Lattice gas on the star lattice, with V₁, V₂ and V₄

The infinite star lattice has sites (0,−5), (−5,0), (5,0), (3,1), (1,3), (0,5), repeated with periods (4,4) and (−4,8), with metric R² = x² + xy + y². Each site has an occupation n = 0 or 1, and H = Σ V nᵢnⱼ, counting each pair once, with couplings labelled by symmetry class.

class | R² | example | pairs per site
1 | 3 | (5,0) to (3,1) | 1
2 | 4 | (3,1) to (1,3) | 1/2
4 | 25 | (5,0) to (0,5) | 1

Bound the least energy per site E₀ at each density θ from 0 to 1/2, for (V₁, V₂, V₄) = (5, −4, −2), (6, 3, −1), (20, 4, −3) and (6, 1, −1).

With spatial averages θ = ⟨n⟩ and P = ⟨nᵢnⱼ⟩, the energy per site is E = V₁P₁ + (1/2)V₂P₂ + V₄P₄. An inequality that holds in every state of a small cluster can be averaged over all the cluster's symmetry images. That makes it a linear constraint on these moments in any configuration, periodic or not. Below, a, b, c, … are the values on a cluster's sites, in order, and brackets give the classes of their pairs. Coexisting domains of two structures attain the chord between their points (θ, E). Kanamori's method proves a chord to be E₀ by writing E minus the chord as a sum of nonnegative terms.

For (5, −4, −2), E = 5P₁ − 2P₂ − 2P₄. A search of periodic cells suggests these structures, with moments (θ, P₁, P₂, P₄):
I: the empty lattice; (0, 0, 0, 0); E = 0
II: particles only where x ≡ 0, 5, 7 mod 12 (18-site cell); (1/3, 0, 1/3, 1/3); E = −4/3
III: vacancies only where x ≡ 0, 5, 7 mod 12 (18-site cell); (2/3, 1/3, 2/3, 2/3); E = −1

On the pair a (3,1), b (1,3) [in class 2], L₁ = ⟨b(1−a)⟩ = θ − P₂ ≥ 0.
On (5,0), (0,5) [in class 4], L₂ = ⟨b(1−a)⟩ = θ − P₄ ≥ 0.
Chord I–II is exact, as E + 4θ = 2L₁ + 2L₂ + 5P₁ ≥ 0.
On the equilateral triangle a (4,−1), b (5,0), c (3,1) [all pairs in class 1], the integer N = a+b+c has ⟨N⟩ = 3θ and ⟨N²⟩ = 3θ + 6P₁, so (N−1)(N−2) ≥ 0 gives L₃ = 1 − 3θ + 3P₁ ≥ 0.
Chord II–III is exact, as E − (θ − 5/3) = 2L₁ + 2L₂ + (5/3)L₃ ≥ 0.

So at chemical potential μ the ground state has θ = 1/3 for −4 < μ < 1. A linear program at fixed θ also bounds E₀, starting from the range that the one-site moment leaves each term alone (Fréchet's inequalities). At the θ of II these already give E₀ ≥ −4/3, which it attains. The L add nothing there.

For (6, 3, −1), E = 6P₁ + (3/2)P₂ − P₄. The candidates are:
I: θ = 0, E = 0
IV: particles only at (−1,−3), (4,−3), (7,0), (−4,3), (1,3), (1,8), with periods (8,8), (−8,16) (24-site cell); (1/4, 0, 0, 1/4); E = −1/4
V: particles only where x + y ≡ 3 mod 4 (6-site cell); (1/3, 0, 0, 1/6); E = −1/6
VI: particles only where 8x + y ≡ 1, 4, 5, 8, 19, 31, 32, 35 mod 36 (18-site cell); (4/9, 1/9, 0, 1/3); E = 1/3
VII: particles only where x + 2y ≡ 1, 2 mod 6 (6-site cell); (1/2, 1/6, 0, 1/3); E = 2/3

Chord I–IV is exact, as E + θ = L₂ + 6P₁ + (3/2)P₂ ≥ 0.
On a (4,−1), b (5,0), c (3,1), d (1,3), e (0,5), add these lines, whose means follow the arrows:
  b − (a + c + d) → −2θ
  2de + ab + ac + bc → 5P₁
  cd → P₂
  −2be → −2P₄
  ad − bd → 0, in a further class 3, with R² = 13
Over 2⁵ states the least sum is −1, so L₄ = 1 − 2θ + 5P₁ + P₂ − 2P₄ ≥ 0.
Chord IV–V is exact, as E − (θ − 1/2) = (1/2)L₄ + (7/2)P₁ + P₂ ≥ 0.
Chord V–VI is exact, as E − ((9/2)θ − 5/3) = (7/6)L₃ + (1/2)L₄ + P₂ ≥ 0.
On a (5,0), b (0,5), c (1,3), d (3,1) [bc, da in class 1; cd in 2; ab in 4], one of a = b, b ≠ c, c ≠ d, d ≠ a must fail. Their failure rates obey (2θ − 2P₄) + 2(1 − 2θ + 2P₁) + (1 − 2θ + 2P₂) ≥ 1, or L₅ = 1 − 2θ + 2P₁ + P₂ − P₄ ≥ 0.
Chord VI–VII is exact, as E − (6θ − 7/3) = (4/3)L₃ + L₅ + (1/2)P₂ ≥ 0.
So θ = 1/4 for −1 < μ < 1, θ = 1/3 for 1 < μ < 9/2 and θ = 4/9 for 9/2 < μ < 6. At θ = 1/2 the linear program's bound, with Fréchet's inequalities always kept, drops from 2/3 to 0 without L₃ and 7/12 without L₅. No other single L matters there.

For (20, 4, −3), E = 20P₁ + 2P₂ − 3P₄. The candidates are:
I: θ = 0, E = 0
IV: θ = 1/4, E = −3/4
V: θ = 1/3, E = −1/2
VI: θ = 4/9, E = 11/9
VIII: particles only where x + y ≡ 0, 3, 5 mod 8 (12-site cell); (1/2, 1/6, 1/6, 1/2); E = 13/6

Chord I–IV is exact, as E + 3θ = 3L₂ + 20P₁ + 2P₂ ≥ 0.
Chord IV–V is exact, as E − (3θ − 3/2) = (3/2)L₄ + (25/2)P₁ + (1/2)P₂ ≥ 0.
Chord V–VI is exact, as E − ((31/2)θ − 17/3) = (25/6)L₃ + (3/2)L₄ + (1/2)P₂ ≥ 0.
Chord VI–VIII is exact, as E − (17θ − 19/3) = (13/3)L₃ + L₄ + L₅ ≥ 0.
So θ = 1/4 for −3 < μ < 3, θ = 1/3 for 3 < μ < 31/2 and θ = 4/9 for 31/2 < μ < 17. At θ = 1/3 the linear program's bound drops from −1/2 to −1 without L₄. No other single L matters there.

For (6, 1, −1), E = 6P₁ + (1/2)P₂ − P₄. The candidates are:
I: θ = 0, E = 0
IV: θ = 1/4, E = −1/4
V: θ = 1/3, E = −1/6
VIII: θ = 1/2, E = 7/12

Chord I–IV is exact, as E + θ = L₂ + 6P₁ + (1/2)P₂ ≥ 0.
Chord IV–V is exact, as E − (θ − 1/2) = (1/2)L₄ + (7/2)P₁ ≥ 0.
Chord V–VIII is exact, as E − ((9/2)θ − 5/3) = (7/6)L₃ + (1/2)L₄ ≥ 0.
So θ = 1/4 for −1 < μ < 1 and θ = 1/3 for 1 < μ < 9/2. At θ = 1/2 the linear program's bound drops from 7/12 to 0 without L₃. No other single L matters there.

The searches whose results were kept took 0.03 s, with candidate clusters and inequalities already listed.